Anharmonic zero-point energy of LiSNa

In dimensionless normal coordinates q ∈ ℝ³, without rotational and Coriolis terms, model LiSNa by H = Σωᵢ(pᵢ² + qᵢ²)/2 + V₃ + V₄ + Σqᵢ⁶, with pᵢ = −i∂ᵢ. In cm⁻¹, ω₁ = 632 (Li–S stretch), ω₂ = 345 (Na–S stretch) and ω₃ = 70 (bend), and

V₃ = −38q₁³ − 13q₁²q₂ + 9.6q₁q₂² − 22q₁q₂q₃ + 92q₁q₃² − 17q₂³ + 19q₂q₃² − 8.1q₃³,
V₄ = 3.2q₁⁴ + 0.26q₁²q₂² − 21q₁²q₃² + 1.4q₂⁴ − 1.2q₂²q₃² + 7.3q₃⁴.

These are the leading terms, rounded, of a fit to B3LYP/def2-TZVPP gradients, and the sextic wall is added by hand. Bound the lowest eigenvalue E. All claims are about this model, not about experiment.

Bounds, including any figure marked "at least", are rounded outwards (lower ones down, upper ones up), and the threshold for t is rounded up. Widths and percentages come from the printed numbers.

The wall is needed. Without it, the potential along q = t(−1, 0, 1) is 351t² − 62.1t³ − 10.5t⁴, negative beyond t = 3.54, so a wave packet moved out there has arbitrarily low energy.

The harmonic ground state has energy 523.5, plus ¾(3.2 + 1.4 + 7.3) + ¼(0.26 − 21 − 1.2) = 3.44 from V₄ and 5.625 from the wall. So E ≤ 532.565. At second order, V₃'s mean slopes lower this by 6.2²/1264 + 22.5²/690 + 12.15²/140 = 1.8186, and its three-quantum states by 4.0434 (2.7409 from q₁q₃²). The result, 526.7030, is no bound.

For polynomials Wᵢ(q), ‖(∂ᵢ + Wᵢ)ψ‖² ≥ 0 says that pᵢ² ≥ ∂ᵢWᵢ − Wᵢ². So E ≥ L if the potential plus Σωᵢ(∂ᵢWᵢ − Wᵢ²)/2 − L is a sum of squares. A semidefinite program finds W and a Gram matrix of size 20, which are then made exact and checked. The slack is the distance from L to the best upper bound, 526.67, relative to the 5.90 by which the harmonic state lies above that.

terms in Wᵢ | coefficients | L | slack | time
linear | 12 | 408.6 | 2000% | 90 ms
linear, and qᵢ², qᵢ³ | 18 | 430.1 | 1640% | 100 ms
any quadratic (without qᵢ³) | 30 | 511.2 | 262% | 100 ms
cubic in qᵢ and one other mode | 48 | 519.9 | 115% | 100 ms
any cubic | 60 | 524.5 | 37% | 200 ms

Ritz's method gives E ≤ 530.00 with up to 2 quanta (10 states), 526.92 with up to 4 quanta (35 states), 526.72 with up to 6 quanta (84 states) and 526.67 with up to 14 quanta (680 states).

The last certificate's largest terms are

W₁ ≈ 1.001q₁ + 0.117q₃² − 0.059q₁² − 0.041 − 0.022q₂q₃
W₂ ≈ 1.01q₂ − 0.054 − 0.047q₂² + 0.038q₃² − 0.02q₁q₃
W₃ ≈ 1.014q₃ + 0.245q₁q₃ − 0.113 − 0.098q₃² + 0.076q₂q₃

To first order, 92q₁q₃² calls for 2·92/772 = 0.24 as the coefficient of q₁q₃ in W₃; the optimum has 0.24. The dual program is a relaxation: it minimizes the energy over moments of q that obey just these inequalities. The next table gives the fall in L when one Wᵢ alone is kept linear, and uncertified moments for linear W / cubic W / the best Ritz state.

mode | loss | ⟨q⟩ | ⟨q²⟩ | ⟨q⁴⟩
1 (632) | 63 | −0.158 / 0.005 / 0.007 | 0.680 / 0.509 / 0.504 | 2.30 / 0.77 / 0.76
2 (345) | 8.5 | −0.019 / 0.059 / 0.057 | 0.561 / 0.497 / 0.491 | 1.34 / 0.74 / 0.71
3 (70) | 3.4 | 0.148 / 0.146 / 0.134 | 1.271 / 0.512 / 0.491 | 8.15 / 0.80 / 0.71

Of the first row's slack, the second row (one-mode terms) removes 18%, and the fourth (those and pairs of modes) 94%. For this model of LiSNa, 524.5 ≤ E ≤ 526.67, a width of 0.41% of E. The harmonic value 523.5 is too low by at least 1.0, and the second-order one is too high by at least 0.033. With the wall raised from 1, the same methods give [530.8, 535.6] (width 4.8) at 3 and [547, 558] (width 11) at 10.

Gaps and ratios use the printed bounds unless stated. Intermediate decimals and uncertified values are each rounded from full precision. The final lower bound is the row 'any cubic', and needs its whole certificate, not just the terms printed.